The saturation field of the spin-(½, 1) Heisenberg comb on a J₁–J₂ backbone

Each cell n ∈ ℤ has spins aₙ and bₙ of lengths ½ and 1 (ħ = 1), and

H = H₀ − h Sᶻ_total, with H₀ = Σₙ [−aₙ·aₙ₊₁ + 2 (aₙ·bₙ + aₙ·aₙ₊₂)].

Bracket h_sat, the least h at which the polarized state is a ground state.

Bounds and percentage ranges are rounded outwards (lower ends down, upper ends up), but values after ≈ are rounded to the nearest. Excesses come from the printed numbers.

The polarized state has ⟨H₀⟩ = −1/4 + 2 × 1/2 + 2 × 1/4 = 1.25 per cell. A magnon (one spin lowered by a step) of momentum k costs an eigenvalue of h + T, where the Hermitian matrix T has

T_aa = −3 − cos k + 2 cos 2k, T_bb = −1, T_ab = √2.

With u = cos k, det(h + T) = h² + 4u²h − uh − 6h − 4u² + u + 3. This is h(h − 3) at k = 0 and (h − 2)(h + 1) at k = π. Over all k, the largest root in h occurs at cos k = 1/8. Below it a magnon lowers the energy, so h_sat ≥ h₁ = (97 + 3√697)/32 ≈ 5.50632.

For each spin let ν = s − Sᶻ and β = S⁺/√(2s). Then, summing the quadratic form over sites, H = const + β†(h + T)β + V, with

V = Σₙ [−ν(aₙ)ν(aₙ₊₁) + 2 [ν(aₙ)ν(bₙ) + ν(aₙ)ν(aₙ₊₂)] + (h − 1) ν(bₙ)(ν(bₙ) − 1)/2].

Magnons attract through ν(aₙ)ν(aₙ₊₁), so h₁ might not suffice.

N magnons that change H₀ by E prove h_sat ≥ −E/N. A site named twice is lowered twice. On Bloch sums of the magnon pairs a₁a₂, a₁a₄, a₁a₆ and b₁a₂ with momentum π, H₀ changes by [[−9, 2, 0, √2], [2, −6, 2, 0], [0, 2, −6, 0], [√2, 0, 0, −4]], with lowest level at most −10.4405, so h_sat ≥ 5.2202, not yet above h₁. Each row below limits the span from the first magnon to the last, in sites ordered a₁, b₁, a₂, …, which cramps the larger N.

N | greatest span | states | momentum | mean span | h_sat ≥ | above h₁?
2 | 48 | 97 | π | 5.5 | 5.5816 | yes
3 | 24 | 600 | 0.55π | 14.4 | 5.4422 | no
4 | 12 | 644 | 0 | 9.8 | 4.8009 | no
5 | 8 | 404 | 0 | 7.6 | 3.4842 | no
6 | 6 | 144 | π | 5.3 | 2.3578 | no

The two magnons favour a₁a₂ (45%), a₁a₄ (21%) and a₁a₆ (9.8%), with the rest spread over other configurations.

From above, H is the sum of the translates of

K = −(1/2) (a₁·a₂ + a₂·a₃) + a₁·b₁ + a₂·b₂ + 2 a₁·a₃ − h[(1/3) (aᶻ₁ + aᶻ₂ + aᶻ₃) + (1/2) (bᶻ₁ + bᶻ₂)],

whose polarized state lies below all its states with 1, 2, 3 and 4 magnons beyond h ≈ 7.4604, 5.656, 3.376 and 2.382 respectively (no larger number needs more than the highest of these), so h_sat ≤ 7.461. Longer runs of sites, and added terms that cancel between translates, give these upper bounds:

best cluster tried of each length | equal shares | best terms added | excess over 5.5816 | time
a₁…a₃ | 7.461 | 5.891 | 5.5% | 0.09 s
a₁…b₃ | 7.556 | 5.875 | 5.3% | 0.2 s
a₁…a₄ | 6.278 | 5.875 | 5.3% | 0.5 s

So 5.5816 ≤ h_sat ≤ 5.875, which exceeds h₁ by 1.3 to 6.7%. The lower bound comes from the row with N = 2 and greatest span 48, and the upper from the row a₁…b₃, by separate certificates that are not printed.

With coupling g on aₙ·bₙ + aₙ·aₙ₊₂, and 2, 3 and 4 magnons kept within spans of only 32, 16 and 10 sites, which can understate or hide their binding:

g | h₁ | reached at | from 2 to 4 magnons | best upper bound on a₁…a₄
0.5 | (2 + √3)/4 ≈ 0.9330 | cos k = 1/2 | 0.9563 (N = 2) | 1.0966
1 | (21 + 3√33)/16 ≈ 2.3896 | cos k = 1/4 | 2.4698 (N = 2) | 2.6888
3 | (229 + 19√97)/48 ≈ 8.6693 | cos k = 1/12 | 8.7267 (N = 2) | 9.0607
4 | 11.8439 | cos k = 1/16 | 11.8844 (N = 2) | 12.2468
6 | 18.2047 | cos k = 1/24 | 18.2123 (N = 2) | 18.6191